Power iteration with two-sided bounds for the spin-1/2 XXZ model on a graph of six sites and eight bonds

The bonds ⟨ij⟩ are 1–2, 2–3, 2–4, 3–4, 3–5, 3–6, 4–5, 4–6. H = Σ J [Δ SᵢᶻSⱼᶻ − SᵢˣSⱼˣ − SᵢʸSⱼʸ], in the sector whose total Sᶻ is N below its maximum. Enclose the lowest eigenvalue E₀ for
  (a) N = 3; J = 4; Δ = 1
  (b) N = 3; J = 4; Δ = −1/2
  (c) N = 3; J = 4 on 1–2, 16 on 3–4 and 8 elsewhere; Δ = 0
  (d) N = 3; J = 4; Δ = −2

Bounds are rounded outwards (lower ones down, upper ones up). Percentages come from the rounded numbers as printed.

(a) No off-diagonal element is positive, so by Perron–Frobenius some ground state is nonnegative and has every symmetry. Up to the site permutations (3 4) and (5 6), and flipping all spins, the amplitudes (with their weights) are ψ₁ on ↓↓↓↑↑↑ (4), ψ₂ on ↓↓↑↑↓↑ (4), ψ₃ on ↓↑↓↓↑↑ (2), ψ₄ on ↓↑↓↑↓↑ (8), ψ₅ on ↓↑↑↑↓↓ (2). The weight w counts the configurations that share an amplitude. H is symmetric for the squared norm Σ wψ², and ⟨H⟩ = Σ wψ(Hψ)/Σ wψ². On the amplitudes, H acts as
  (Hψ)₁ = −2ψ₁ − 4ψ₂ − 2ψ₃
  (Hψ)₂ = −4ψ₁ − 4ψ₄
  (Hψ)₃ = −4ψ₁ − 6ψ₃ − 8ψ₄ − 2ψ₅
  (Hψ)₄ = −2ψ₂ − 2ψ₃ − 6ψ₄ − 2ψ₅
  (Hψ)₅ = −2ψ₃ − 8ψ₄ − 2ψ₅

For any positive ψ, E₀ lies between the least and the greatest ratio Hψ/ψ (Collatz–Wielandt), taken entry by entry. A well-chosen constant minus H amplifies the ground state. Apply −1 − H repeatedly, removing common factors. Each row gives valid bounds, rounded outwards, with the first entry that sets each, and the best are kept:
ψ | Hψ | least ratio | greatest ratio
(1, 1, 1, 1, 1) | (−8, −8, −20, −12, −12) | −20.0000 (ψ₃) | −8.0000 (ψ₁)
(7, 7, 19, 11, 11) | (−80, −72, −252, −140, −148) | −13.4546 (ψ₅) | −10.2857 (ψ₂)
(73, 65, 233, 129, 137) | (−872, −808, −2996, −1644, −1772) | −12.9344 (ψ₅) | −11.9452 (ψ₁)
The last ψ has ⟨H⟩ = −4042976/317460 ≤ −12.7353.

Hence −12.9344 ≤ E₀ ≤ −12.7353, a gap of 3.0% of the trial energy's depth below the best unsymmetrized configuration (at −6). Numerically (uncertified) E₀ ≈ −12.7418, so the lower bound has 97% of the slack.

(b) Now
  (Hψ)₁ = −2ψ₁ − 4ψ₂ − 2ψ₃
  (Hψ)₂ = −4ψ₁ − 4ψ₄
  (Hψ)₃ = −4ψ₁ + 3ψ₃ − 8ψ₄ − 2ψ₅
  (Hψ)₄ = −2ψ₂ − 2ψ₃ − 3ψ₄ − 2ψ₅
  (Hψ)₅ = −2ψ₃ − 8ψ₄ + ψ₅

Apply 2 − H repeatedly:
ψ | Hψ | least ratio | greatest ratio
(1, 1, 1, 1, 1) | (−8, −8, −11, −9, −9) | −11.0000 (ψ₃) | −8.0000 (ψ₁)
(10, 10, 13, 11, 11) | (−86, −84, −111, −101, −103) | −9.3637 (ψ₅) | −8.4000 (ψ₂)
(106, 104, 137, 123, 125) | (−902, −916, −1247, −1101, −1133) | −9.1022 (ψ₃) | −8.5094 (ψ₁)
The last ψ has ⟨H⟩ = (−382448 − 381056 − 341678 − 1083384 − 283250)/(44944 + 43264 + 37538 + 121032 + 31250) ≤ −8.8905.

Hence −9.1022 ≤ E₀ ≤ −8.8905, a gap of 2.4% of the trial energy's depth below the best unsymmetrized configuration (at 0). Numerically E₀ ≈ −8.8968, so the lower bound has 97% of the slack.

(c) Now
  (Hψ)₁ = −8ψ₁ − 8ψ₂ − 4ψ₃
  (Hψ)₂ = −8ψ₁ − 8ψ₄
  (Hψ)₃ = −8ψ₁ − 16ψ₄ − 2ψ₅
  (Hψ)₄ = −4ψ₂ − 4ψ₃ − 10ψ₄ − 4ψ₅
  (Hψ)₅ = −2ψ₃ − 16ψ₄

Apply 2 − H repeatedly:
ψ | Hψ | least ratio | greatest ratio
(1, 1, 1, 1, 1) | (−20, −16, −26, −22, −18) | −26.0000 (ψ₃) | −16.0000 (ψ₂)
(11, 9, 14, 12, 10) | (−216, −184, −300, −252, −220) | −22.0000 (ψ₅) | −19.6363 (ψ₁)
(119, 101, 164, 138, 120) | (−2416, −2056, −3400, −2920, −2536) | −21.1595 (ψ₄) | −20.3025 (ψ₁)
The last ψ has ⟨H⟩ = (−1150016 − 830624 − 1115200 − 3223680 − 608640)/(56644 + 40804 + 53792 + 152352 + 28800) ≤ −20.8433.

Hence −21.1595 ≤ E₀ ≤ −20.8433, a gap of 1.5% of the trial energy's depth below the best unsymmetrized configuration (at 0). Numerically E₀ ≈ −20.8567, so the lower bound has 96% of the slack.

(d) Now
  (Hψ)₁ = −2ψ₁ − 4ψ₂ − 2ψ₃
  (Hψ)₂ = −4ψ₁ − 4ψ₄
  (Hψ)₃ = −4ψ₁ + 12ψ₃ − 8ψ₄ − 2ψ₅
  (Hψ)₄ = −2ψ₂ − 2ψ₃ − 2ψ₅
  (Hψ)₅ = −2ψ₃ − 8ψ₄ + 4ψ₅

Apply 8 − H repeatedly:
ψ | Hψ | least ratio | greatest ratio
(1, 1, 1, 1, 1) | (−8, −8, −2, −6, −6) | −8.0000 (ψ₁) | −2.0000 (ψ₃)
(8, 8, 5, 7, 7) | (−58, −60, −42, −40, −38) | −8.4000 (ψ₃) | −5.4285 (ψ₅)
(61, 62, 41, 48, 47) | (−452, −436, −230, −300, −278) | −7.4099 (ψ₁) | −5.6097 (ψ₃)
(470, 466, 279, 342, 327) | (−3362, −3248, −1922, −2144, −1986) | −7.1532 (ψ₁) | −6.0733 (ψ₅)
The last ψ has ⟨H⟩ = −20612136/3057476 ≤ −6.7415.

Hence −7.1532 ≤ E₀ ≤ −6.7415, a gap of 6.1% of the trial energy's depth below the best unsymmetrized configuration (at 0). Numerically E₀ ≈ −6.7800, so the lower bound has 91% of the slack.